Ising model on the lattice of corner-sharing octahedra, with J₁, J₂′, J₃ and J₄

The infinite lattice of corner-sharing octahedra consists of the integer points (x, y, z) with exactly one odd coordinate, with metric R² = x² + y² + z². Each site has a spin σ = ±1, and H = Σ J σᵢσⱼ, counting each pair once, with couplings labelled by symmetry class.

class | R² | example | pairs per site
1 | 2 | (1,0,0) to (0,1,0) | 4
2′ | 4 | (−1,0,0) to (1,0,0), ends share 4 class-1 neighbours | 1
3 | 6 | (2,1,0) to (0,0,1) | 8
4 | 8 | (−1,0,0) to (1,2,0), a site at its midpoint | 4

Bound the ground-state energy per site, E₀, for (J₁, J₂′, J₃, J₄) = (2, 2, 1, 1), (−3, 1, 1, −1), (5, −2, 1, 2), (4, −2, −1, 2) and (−4, −3, 2, −1).

With spatial averages C = ⟨σᵢσⱼ⟩, the energy per site is E = 4J₁C₁ + J₂′C₂′ + 8J₃C₃ + 4J₄C₄. An inequality that holds in every state of a small cluster can be averaged over all the cluster's symmetry images. That makes it a linear constraint on these moments in any configuration, periodic or not. Below, a, b, c, … are the values on a cluster's sites, in order, and brackets give the classes of their pairs. Each step adds a constraint that the last optimum violates, and minimizes E again. The steps were picked from a wider search, with the final certificate known.

For (2, 2, 1, 1), E = 8C₁ + 2C₂′ + 8C₃ + 4C₄. Term by term, E ≥ −22 at the moments (C₁, C₂′, C₃, C₄) = (−1, −1, −1, −1).
On the triangle a (0,−1,0), b (2,1,0), c (1,0,2) [ac, bc in class 3; ab in 4], ⟨(a+b+c)²⟩ = 3 + 4C₃ + 2C₄ ≥ 1, as the sum is odd, so L₁ = 1 + 2C₃ + C₄ ≥ 0. It was −2 at the last optimum; now linear programming gives E ≥ −14 at (−1, −1, −1, 1).
On the equilateral triangle a (1,2,0), b (0,0,1), c (2,1,2) [all pairs in class 3], (a+b+c)² ≥ 1 gives L₂ = 1 + 3C₃ ≥ 0. It was −2, but (−1, −1, −1/3, −1/3) still reaches −14.
On (0,−1,0), (1,0,0), (2,1,0) [ab, bc in 1; ac in 4], (a+b+c)² ≥ 1 gives L₃ = 1 + 2C₁ + C₄ ≥ 0. It was −4/3; now E ≥ −26/3 at (−1, −1, −1/3, 1).
On (−1,0,0), (1,0,0), (0,2,1) [ab in 2′; ac, bc in 3], (a+b+c)² ≥ 1 gives L₄ = 1 + C₂′ + 2C₃ ≥ 0. It was −2/3; now E ≥ −22/3 at (−1, −1/3, −1/3, 1).
On a (2,0,−1), b (0,−1,0), c (1,0,0), d (0,1,0), e (2,0,1) [ac, bc, cd, ce in 1; ae, bd in 2′; ab, ad, be, de in 3], ⟨(a+b+c+d+e)²⟩ = 5 + 8C₁ + 4C₂′ + 8C₃ ≥ 1, so L₅ = 1 + 2C₁ + C₂′ + 2C₃ ≥ 0. It was −2; now E ≥ −6 at (−1/3, 1/3, −1/3, −1/3).
The certificate is E + 6 = 2L₁ + 2L₃ + 2L₅, in which no term is negative. From above, a search of periodic cells suggests σ = −1 only at (1,0,0), (0,1,0), (2,1,0), (1,2,0), (0,0,1), (2,0,1), (0,2,1), (2,2,1), (1,0,2), (0,1,2), (2,1,2), (1,2,2), with periods (4,0,0), (0,4,0), (0,0,4) (24-site cell). Per cell 48 of 96, 24 of 24, 96 of 192 and 96 of 96 pairs are antiparallel, and the moments are (0, −1, 0, −1), so E₀ = −6.
Relative to the ordering energy (a uniformly random configuration’s energy minus this one’s), 6, the gap went 267%, 133%, 133%, 44%, 22%, 0, and dropping one constraint reopens it to 22% (L₁), 67% (L₃) or 22% (L₅). The simpler choice of σ = −1 only at (0,1,0), (1,2,0), (0,0,1), (0,2,1), (1,0,2), (0,1,2), with periods (2,0,0), (0,4,0), (0,0,4) (12-site cell) has moments (0, −1/3, 0, −1), so the certificate's nonzero term is L₅ = 2/3, and it lies 2·(2/3) = 4/3 above the lower bound.

For (−3, 1, 1, −1), E = −12C₁ + C₂′ + 8C₃ − 4C₄. With L₁ to L₅, E ≥ −19 at (1, −1/3, −1/3, 1).
On (1,0,0), (2,1,0), (0,0,1) [ab, ac in 1; bc in 3], (b+c−a)² ≥ 1 gives L₆ = 1 − 2C₁ + C₃ ≥ 0. It was −4/3; now E ≥ −11 at (1/2, −1, 0, 1).
On (−1,0,0), (1,2,0), (0,0,1) [ac in 1; bc in 3; ab in 4], (b+c−a)² ≥ 1 gives L₇ = 1 − C₁ + C₃ − C₄ ≥ 0. It was −1/2; now E ≥ −9 at (1, −1, 1, 1).
On (−1,0,0), (1,0,0), (0,1,0) [ac, bc in 1; ab in 2′], (a+b−c)² ≥ 1 gives L₈ = 1 − 2C₁ + C₂′ ≥ 0. It was −2; now E ≥ −25/3 at (1/3, −1/3, −1/3, 1/3).
On a (0,0,−1), b (0,−1,0), c (1,0,0), d (2,1,0), e (0,0,1) [ab, ac, bc, be, cd, ce in 1; ae in 2′; ad, de in 3; bd in 4], ⟨(a−b−c+d+e)²⟩ = 5 − 8C₁ + 2C₂′ + 4C₃ − 2C₄ ≥ 1, so L₉ = 2 − 4C₁ + C₂′ + 2C₃ − C₄ ≥ 0. It was −2/3; now E ≥ −23/3 at (1/3, 1/3, −1/3, 1/3).
The certificate is E + 23/3 = (1/6)L₂ + (5/2)L₆ + 3L₇ + L₉. Take σ = −1 only at (1,0,0), (0,1,0), (0,0,1), (1,0,2), (0,3,2), (0,0,3), with periods (2,0,2), (2,0,−2), (0,4,0) (12-site cell). Per cell 16 of 48, 4 of 12, 64 of 96 and 16 of 48 pairs are antiparallel, which matches the optimum, so E₀ = −23/3.
Relative to the ordering energy, 23/3, the gap went 148%, 43%, 17%, 8.7%, 0, and dropping one constraint reopens it to 1.7% (L₂), 14% (L₆), 26% (L₇) or 8.7% (L₉). For general couplings the multipliers are (4J₁ + J₂′ + 16J₃ + 4J₄)/6 on L₂, (4J₄ − 4J₁ − 3J₂′)/2 on L₆, −J₂′ − 4J₄ on L₇ and J₂′ on L₉. Varying J₄ alone, the proof holds for −5/4 ≤ J₄ ≤ −1/4. Below −5/4 the structure is beaten by σ = +1 everywhere, with moments (1, 1, 1, 1).

For (5, −2, 1, 2), E = 20C₁ − 2C₂′ + 8C₃ + 8C₄. With L₁ to L₉, E ≥ −46/3 at (−2/3, 1, −1/3, 1/3).
On (1,0,0), (0,1,0), (0,0,1) [all pairs in class 1], (a+b+c)² ≥ 1 gives L₁₀ = 1 + 3C₁ ≥ 0. It was −1; now E ≥ −14 at (−1/3, 1, −1/3, −1/3).
On a (0,0,−1), b (0,−1,0), c (1,0,0), d (2,1,0), e (2,0,1) [ab, ac, bc, cd, ce, de in 1; ad, be in 3; ae, bd in 4], ⟨(a+b+c+d+e)²⟩ = 5 + 12C₁ + 4C₃ + 4C₄ ≥ 1, so L₁₁ = 1 + 3C₁ + C₃ + C₄ ≥ 0. It was −2/3; now E ≥ −10 at (0, 1, 0, −1).
The certificate is E + 10 = (2/3)L₁ + (20/3)L₁₁ + 2(1 − C₂′) + (2/3)(1 + C₄). Take σ = −1 only at (0,1,0), (1,2,0), (0,3,0), (0,0,1), (1,0,2), (0,0,3), with periods (2,2,2), (2,−2,2), (−2,2,2) (12-site cell). Per cell 24 of 48, 0 of 12, 48 of 96 and 48 of 48 pairs are antiparallel, which matches the optimum, so E₀ = −10.
Relative to the ordering energy, 10, the gap went 53%, 40%, 0, and dropping one constraint reopens it to 4.4% (L₁) or 40% (L₁₁). For general couplings the multipliers are (12J₃ − 2J₁)/3 on L₁, 4J₁/3 on L₁₁, −J₂′ on (1 − C₂′) and (12J₄ − 2J₁ − 12J₃)/3 on (1 + C₄). Varying J₃ alone, the proof holds for 5/6 ≤ J₃ ≤ 7/6.

For (4, −2, −1, 2), E = 16C₁ − 2C₂′ − 8C₃ + 8C₄. With L₁ to L₁₁, E ≥ −18 at (−1/3, 1, 1, −1/3).
On (2,1,0), (1,2,0), (0,0,1) [ab in 1; ac, bc in 3], (a+b−c)² ≥ 1 gives L₁₂ = 1 + C₁ − 2C₃ ≥ 0. It was −4/3; now E ≥ −14 at (0, 1, 1/2, −1).
On the sites of L₁, (a+b−c)² ≥ 1 gives L₁₃ = 1 − 2C₃ + C₄ ≥ 0. It was −1; now E ≥ −38/3 at (−1/3, 1, 1/3, −1/3).
The certificate is E + 38/3 = (20/3)L₃ + (8/3)L₁₂ + (4/3)L₁₃ + 2(1 − C₂′). Take σ = −1 only at (0,1,0), (1,2,0), (0,3,0), (0,0,1), (1,2,2), (0,0,3), with periods (2,0,2), (2,0,−2), (0,4,0) (12-site cell). Per cell 32 of 48, 0 of 12, 32 of 96 and 32 of 48 pairs are antiparallel, which matches the optimum, so E₀ = −38/3.
Relative to the ordering energy, 38/3, the gap went 42%, 11%, 0, and dropping one constraint reopens it to 11% (L₁₃). Dropping just L₃ or L₁₂ costs nothing. As C₁ = −1/3 + (1/3)L₃ + (1/3)L₁₂ − (1/3)L₁₃, any configuration within ε of E₀ has −1/3 − (1/4)ε ≤ C₁ ≤ −1/3 + (1/8)ε.

For (−4, −3, 2, −1), E = −16C₁ − 3C₂′ + 16C₃ − 4C₄. With L₁ to L₁₃, E ≥ −15 at (1/3, 1, −1/3, 1/3).
The certificate is E + 15 = 2L₂ + 6L₆ + 4L₇ + 3(1 − C₂′). Take σ = −1 only where z ≡ 0 mod 4 (6-site cell). Per cell 8 of 24, 0 of 6, 32 of 48 and 8 of 24 pairs are antiparallel, which matches the optimum, so E₀ = −15.
Relative to the ordering energy, 15, dropping one constraint reopens the gap to 11% (L₂), 18% (L₆) or 18% (L₇). For general couplings the multipliers are (2J₁ + 8J₃ + 2J₄)/3 on L₂, 2J₄ − 2J₁ on L₆, −4J₄ on L₇ and −J₂′ on (1 − C₂′). Varying J₂′ alone, the proof holds for J₂′ ≤ 0. Above 0 the structure is beaten by σ = −1 only at (1,0,0), (0,1,0), (0,0,1), (1,0,2), (0,3,2), (0,0,3), with periods (2,0,2), (2,0,−2), (0,4,0) (12-site cell), with moments (1/3, 1/3, −1/3, 1/3).

The searches whose results were kept took 1 s.